A moment hierarchy for spins 3/2 on a polyhedron of 3 triangles, 3 quadrilaterals, 3 pentagons and 1 hexagon

All 13 sites have spin s = 3/2. H = Σ J Sᵢ·Sⱼ over 21 bonds:
J = 1 on the path 1–2–…–13, 1–3, 1–10, 2–13, 3–6, 4–9, 5–8, 7–12, 7–13, 9–11
It has 6.7×10⁷ states and 6 site symmetries. Enclose its ground-state energy E₀.

Bounds are rounded outwards (lower ones down, upper ones up). Gaps and percentages come from the printed bounds.

Luttinger–Tisza. As a matrix, J + diag(μ) ⪰ 0 for μ = 2 on {1,2,10,11,12,13}, 2.5 on {3,7,9} and 3 on {4,5,6,8}. Then H + ½Σ μSᵢ² is a sum of squares, and E₀ ≥ −½Σ μ s(s+1) = −½(6×2×3.75 + 3×2.5×3.75 + 4×3×3.75) ≥ −59.063. With s² instead, unentangled states have ⟨H⟩ ≥ −35.438.

Or split H into solvable pieces and their symmetry images, and add up the minima. S(A) sums the spins on the sites A:
  S₄·S(3,5,9) ≥ −(3/2)×(9/2 + 1) = −8.25; likewise S₆·S(3,5,7) and S₈·S(5,7,9)
  0.5 S(1,2,3)² ≥ 0.5×(1/2)×(3/2) = 0.375; likewise S(7,12,13)² and S(9,10,11)²
  S₁·S₁₀ ≥ −(3/2)×(3/2 + 1) = −3.75; likewise S₂·S₁₃ and S₁₁·S₁₂
Subtract the squares' s(s+1) terms, 4.5×3.75 = 16.875. So E₀ ≥ −3×8.25 + 3×0.375 − 3×3.75 − 16.875 = −51.75. Luttinger–Tisza's optimum would make S₄·S(3,5,9) ≈ −11.2, below its minimum.

From above, couple spins of sizes a and b to c (a ⊗ b → c), step by step. In a coupled state Sᵢ acts as gᵢS(A) (projection theorem), with g = 1 at first. Joining A to B adds the energy K times the product S(A)·S(B), where K = Σ J gᵢgⱼ over the bonds between them:
  Align S(2,10) to 3: g = 1/2.
  Align S(3,5,9) to 9/2: g = 1/3.
  Align S(6,8) to 3: g = 1/2.
  Align S(11,13) to 3: g = 1/2.
  S₁ with S(2,10), 3/2 ⊗ 3 → 3/2: product (3.75 − 3.75 − 12)/2 = −6, K = 2×1×(1/2) = 1, energy −6; g scales by (3.75 − 6)/3.75 = −3/5 and 8/5.
  S(1,2,10) with S₁₂, 3/2 ⊗ 3/2 → 3: product (12 − 3.75 − 3.75)/2 = 2.25, K = 0, energy 0; g scales by 1/2 and 1/2.
  S(1,2,10,12) with S(11,13), 3 ⊗ 3 → 1: product (2 − 12 − 12)/2 = −11, K = 2×1×(2/5)×(1/2) + 2×1×(1/2)×(1/2) = 0.9, energy −9.9; g scales by 1/2 and 1/2.
  S(3,5,9) with S₄, 9/2 ⊗ 3/2 → 3: product (12 − 24.75 − 3.75)/2 = −8.25, K = 3×1×(1/3) = 1, energy −8.25; g scales by (24.75 − 8.25)/12 = 11/8 and −3/8.
  S(3,4,5,9) with S₇, 3 ⊗ 3/2 → 9/2: product (24.75 − 12 − 3.75)/2 = 4.5, K = 0, energy 0; g scales by (12 + 4.5)/24.75 = 2/3 and 1/3.
  S(3,4,5,7,9) with S(6,8), 9/2 ⊗ 3 → 3/2: product (3.75 − 24.75 − 12)/2 = −16.5, K = 4×1×(11/36)×(1/2) + 2×1×(1/3)×(1/2) = 17/18, energy −187/12; g scales by (24.75 − 16.5)/3.75 = 11/5 and −6/5.
  S(1,2,10,11,12,13) with S(3…9), 1 ⊗ 3/2 → 1/2: product (0.75 − 2 − 3.75)/2 = −2.5, K = 1×(−3/20)×(121/180) + 2×1×(1/5)×(121/180) + 1×(1/4)×(121/180) + 2×1×(1/4)×(11/15) = 253/360, energy −253/144.
So E₀ ≤ −6 − 9.9 − 8.25 − 187/12 − 253/144 < −41.490, with S = 1/2.

Matrix-product states of spin 1/2 keeping 10, 30, 100 and 300 multiplets (7 s) certify E₀ ≤ −41.830, −43.182, −43.424 and −43.432. From below, minimize ⟨H⟩ over moments that obey ⟨O†O⟩ ≥ 0 for O in a growing span of operators, and two commutator conditions that any ground state meets. Quadratics are Sᵢ·Sⱼ, Sᵢ×Sⱼ and the symmetric traceless tensors SᵢᵃSⱼᵇ (also with i = j). Gaps are relative to the best trial energy, −43.432:
  the identity and the 13 spins, which is Luttinger–Tisza with the best μ (17 moments, <0.1 s): E₀ ≥ −59.063, gap 36%
  + quadratics on the 21 bonds (174 moments, 0.1 s): E₀ ≥ −45.072, gap 3.8%
  + quadratics on 54 pairs within distance 2 (514 moments, 0.5 s): E₀ ≥ −44.596, gap 2.7%
  + quadratics on all 78 pairs (566 moments, 1 s): E₀ ≥ −44.322, gap 2.0%
  + ⟨[H, Sᵢ·Sⱼ×Sₖ]⟩ = 0 (566 moments, 1 s): E₀ ≥ −44.269, gap 1.9%
  + ⟨[O†, [H, O]]⟩ ≥ 0 (566 moments, 3 s): E₀ ≥ −44.149, gap 1.7%
  + Sᵢ(Sⱼ·Sₖ) and Sᵢ·Sⱼ×Sₖ on connected sites (2676 moments, 9 s): E₀ ≥ −43.747, gap 0.73%
So −3.3652 ≤ E₀/13 ≤ −3.3409. Entanglement gains at least −35.438 + 43.432 = 7.994, and the enclosure's width, 0.315, is 3.9% of that.

The quadratics gain 14.741 in reaching −44.322. That bound falls to −45.503 (8% of the gain lost) without Sᵢ·Sⱼ, falls to −52.912 (58% of the gain lost) without Sᵢ×Sⱼ and falls to −44.341 (under 1% of the gain lost) without the tensors.

Uncertified mean ⟨Sᵢ·Sⱼ⟩ in the last relaxation (trial state in brackets), for 39 of the 78 pairs:
  distance 1: −2.49 (−2.43) on 3 pairs like 1–2, −0.68 (−0.74) on 6 pairs like 1–3, −2.74 (−2.60) on 3 pairs like 1–10, −2.66 (−2.66) on 6 pairs like 3–4, −2.66 (−2.66) on 3 pairs like 4–5
  distance 2: 0.35 (0.45) on 6 pairs like 1–4, 0.43 (0.50) on 6 pairs like 1–6
  distance 3: −0.37 (−0.47) on 6 pairs like 1–5
The pieces' gap of 19% arises as the trial state's unrounded correlations give S₄·S(3,5,9) ≈ −7.97 against −8.25, 0.5 S(1,2,3)² ≈ 1.7 against 0.375 and S₁·S₁₀ ≈ −2.6 against −3.75.

With ⟨H⟩ at most the trial energy, quadratics and commutators certify that in any ground state ⟨Sᵢ·Sⱼ⟩, averaged over the 6 pairs like 1–3, is in [−1.26, −0.39], out of [−3.75, 2.25]. Likewise S(S+1) ≤ 4.5, so the total spin is at most 3/2.